He⁺ in a spherical cavity with a Robin wall: Temple and Lehmann bounds

In atomic units, H = −½∇² − 2/r acts in the 3D continuum region r < 4, with ∂ψ/∂r = 0.25ψ at r = 4. Enclose E, the lowest level with ℓ = 3. Levels are counted within that sector.

Bounds, including intermediate ones, are rounded outwards (lower ones down, upper ones up). Gaps and percentages come from the printed numbers.

If E < ρ ≤ E₂, the second level, then (H − E)(H − ρ) ≥ 0. That gives Temple's E ≥ ⟨H⟩ − variance/(ρ − ⟨H⟩) whenever ⟨H⟩ < ρ. A polynomial with one node whose local energy Hψ/ψ is proved to exceed 1.36 shows that E₂ does too. Rounding down, take ρ = 1.3.

Put r = 4x and write the radial function as r³ f(x). On 0 < x < 1,
  Hf = [−x f″ − 8f′ − 16f]/(32x).
The measure is x⁸ dx, and f needs f′(1) = −2f(1). The first three basis functions are
  f₁ = 3 − 2x,  Hf₁ = −1/x + 1
  f₂ = 4x − 3x²,  Hf₂ = −1/x − 5/16 + (3/2)x
  f₃ = 5x² − 4x³,  Hf₃ = −45/16 + (5/4)x + 2x²
i, j | ⟨fᵢ, fⱼ⟩ | ⟨fᵢ, Hfⱼ⟩ | ⟨Hfᵢ, Hfⱼ⟩
1, 1 | 9/55 | −7/360 | 1/252
1, 2 | 17/110 | −17/990 | 223/40320
2, 2 | 21/143 | −109/7920 | 1649/177408
1, 3 | 125/858 | −1/66 | 443/63360
2, 3 | 38/273 | −37/3432 | 1651/126720
3, 3 | 181/1365 | −331/48048 | 2137/109824

Alone, f₁ has ⟨H⟩ = −77/648 ≈ −0.11883 and variance 0.01013. Subtracting 0.01013/1.419 ≈ 0.00714 gives E ≥ −0.12597.
The 2×2 secular equation 6624ε² − 9064ε − 1235 = 0 has roots −0.12486 and 1.4933 (rounded up), so E ≤ −0.12486. Lehmann's vector, which maximizes the Temple bound, is near
  f = 3f₁ − f₂ = 9 − 10x + 3x²,
  Hf = −2/x + 53/16 − (3/2)x,
with ⟨H⟩ = −8827/71280 ≈ −0.12384 and variance 0.001745. Subtracting 0.001745/1.424 ≈ 0.00123 gives E ≥ −0.12507.
The 3×3 secular equation ε³ − 5.14034ε² + 4.66102ε + 0.664886 ≈ 0 has roots −0.12499, 1.3632 and 3.9023 (rounded up), so E ≤ −0.12499. Lehmann's vector is near
  f = 14f₁ − 11f₂ + 3f₃ = 42 − 72x + 48x² − 12x³,
  Hf = −3/x + 9 − (51/4)x + 6x²,
with ⟨H⟩ = −8115/64928 ≈ −0.1249846 and variance 3.273e-5. Subtracting 3.273e-5/1.425 ≈ 0.0000230 gives E ≥ −0.1250076.

More polynomials close the gap, which is given relative to Δ = E₂ − E ≈ 1.49:
functions | Ritz upper | Temple with Ritz's vector | Lehmann lower | gap/Δ | seconds
1 | −0.1188 | −0.1260 | −0.1260 | 0.0048 | 0.001
2 | −0.12486 | −0.12526 | −0.12505 | 1.3e-4 | 0.002
3 | −0.1249979 | −0.1250088 | −0.1250067 | 5.9e-6 | 0.003
4 | −0.12499998 | −0.12500016 | −0.12500012 | 9.4e-8 | 0.004

At ρ = 1.3, raising the lower bound from −0.1250067 to −0.12500012 closes 75% of the 3-function gap.

The sector's lowest level of H + g/r is concave in g, with slope ⟨1/r⟩. Local-energy bounds put it above −0.095101 at g = 0.1, above −0.154939 at g = −0.1 and below −0.124999 at g = 0. The two chords give 0.29898 ≤ ⟨1/r⟩ ≤ 0.29940.